Bose–Bose mixture on the two-leg ladder at filling 1/2 + 1/2

Each site of the infinite two-leg ladder holds any number of bosons a and b, with n = n_a + n_b. A site has 2 leg bonds and 1 rung bond.
H = −Σ_leg K_ij − Σ_rung K_ij + Σ u_i, with K_ij = a_i†a_j + ½b_i†b_j + h.c. and u = 6n_a(n_a − 1) + 6n_b(n_b − 1) + 24n_a n_b.
Bound e, the lowest energy per site at mean density ⟨n_a⟩ = 1/2 and ⟨n_b⟩ = 1/2.

Bounds and percentage ranges are rounded outwards (lower ends down, upper ends up). Gaps and other percentages come from the printed numbers.

Anderson's bound writes H as a sum of overlapping cluster Hamiltonians h, each at least its lowest level. A chemical potential handles the density: replacing u by v = u − 0.51n_a − 1.4n_b shifts e by −0.955. Each h conserves N = Σ n, so small N can be diagonalized (levels at or near the minimum are rounded down, to certified floors). For the tail of large N, h is bounded by a sum of one-site floors, since K_ij ≤ κ_i + κ_j with κ = n_a + ½n_b, and minimizing over the composition gives u ≥ 6n² − 6n. Of the coefficients of n_a and n_b, the lower is used for n.
A leg bond has h = −K₁₂ + (1/3)(v₁ + v₂). On |a, b⟩, |ab, 0⟩ (symmetrized) it is [−191/300, −3/2; −3/2, 2209/300]. For N = 0…2 the lowest levels, with their (N_a, N_b), are 0, −1.1701 (1, 0), −1.1695 (0, 2). For whole n the floor is 2n² − 3.17n ≥ 3n − 4.34 on each end, so h ≥ 3N − 8.68, which is at least 0.32 from N = 3 on.
A rung bond has the same h as a leg bond.
So e ≥ 0.955 − 1.1701 + 1/2 × (−1.1701) ≥ −0.801.

For the star of bonds around a site, let h be 0.73u − 3.48n_a − 3.94n_b at the centre, plus the mean of 0.18u − 0.51n_a − 0.6n_b − K over its 2 leg neighbours, plus 0.09u − 0.26n_a − 0.3n_b − 0.5K for its rung neighbour. For N = 0…7 the lowest levels, with their (N_a, N_b), are 0, −3.991 (0, 1), −4.402 (0, 2), −4.786 (3, 0), −5.0043 (0, 4), −4.708 (5, 0), −4.112 (6, 0), −3.221 (7, 0). For whole n the floor is 4.38n² − 9.36n ≥ 1.4n − 6.38 on the centre, 0.54n² − 1.295n ≥ 1.4n − 3.23 on each of 2 tips and 0.54n² − 1.3n ≥ 1.4n − 3.24 on one tip, so h ≥ 1.4N − 16.08, which is at least −4.88 from N = 8 on. The stars add up to H with u replaced by u − 4.25n_a − 4.84n_b, so e ≥ 4.545 − 5.0043 ≥ −0.460.

Trial states bound e from above. The best Gutzwiller product of one-site states that was found without phase separation has n = 1. On-site energy 0 and hopping 0 give e ≤ 0.000. Products of clusters of 2 sites, holding all the rung bonds, give −0.101. Matrix-product states of bond dimension 2, 4, 8 and 12 give −0.106, −0.210, −0.232 and −0.234. Separating the species, each at density 1, in a matrix-product state, gives 1/2 × (−0.563) + 1/2 × (−0.128), or e ≤ −0.345.

In the table, a cluster's bonds first have equal weights within a class, each with its share of its ends. Then each u, n_a, n_b and bond gets its own weight. The chemical potential is optimized for every entry. Sectors up to the listed N (lower for a row's smaller clusters) are certified one by one, on symmetric states, which hold the lowest level by Perron–Frobenius. Gaps from the reweighted bounds to −0.345 are relative to T = 0.761, the size of the hopping energy in the phase-separated state.
clusters | sites | N ≤ | states in the largest sector | e ≥ (equal) | e ≥ (reweighted) | gap | seconds
bonds | 2, 2 | 18 | 50 | −0.799 | −0.799 | 60% | 1
pairs of adjacent bonds of one class + rung bonds | 3, 2 | 6 | 52 | −0.699 | −0.644 | 39% | 0.3
stars | 4 | 8 | 653 | −0.497 | −0.459 | 15% | 1
4-rings | 4 | 8 | 313 | −0.530 | −0.530 | 24% | 0.5

Once averaged over the lattice's symmetries, a state has the same ⟨n⟩, ⟨u⟩ and ⟨K⟩ throughout each class, and reweighting exploits that. The optimum of the equally weighted stars has these uncertified averages:
part | averages | its best share of the class's u or K
α: 1 site of degree 3 | ⟨n⟩ = 1.00, ⟨u⟩ = 0.66 | 0.73
β: 2 sites of degree 1 | ⟨n⟩ = 1.00, ⟨u⟩ = 0.37 | 0.18
γ: 1 site of degree 1 | ⟨n⟩ = 1.00, ⟨u⟩ = 0.37 | 0.09
2 leg bonds α–β | ⟨K⟩ = 0.67 | 1.00
1 rung bond α–γ | ⟨K⟩ = 0.67 | 1.00
After reweighting, ⟨u⟩ = 0.54 on sites, ⟨K⟩ = 0.67 on leg bonds and ⟨K⟩ = 0.67 on rung bonds. Leaving the weights of n or of u unoptimized gives −0.476 or −0.497. With all weights free, also making equivalent sites agree on every P(n) up to n = 4 adds nothing visible. At the reweighted optimum (−0.459) the 4-site cluster has N = 4. Thus −0.459 ≤ e ≤ −0.345, and the Gutzwiller bound is too high by 45% to 61% of T.

With the hopping scaled by s, using reweighted stars:
s | e ≥ | Gutzwiller e ≤
1/4 | −0.022 | 0.000
1/2 | −0.099 | 0.000
3/4 | −0.243 | 0.000
5/4 | −0.739 | −0.045
3/2 | −1.070 | −0.174
2 | −1.843 | −0.655
As e is concave in s, the true hopping energy at s = 1 is at least (−1.07 + 0.345)/0.5 = −1.45 and at most (−0.345 + 0.099)/0.5 = −0.492.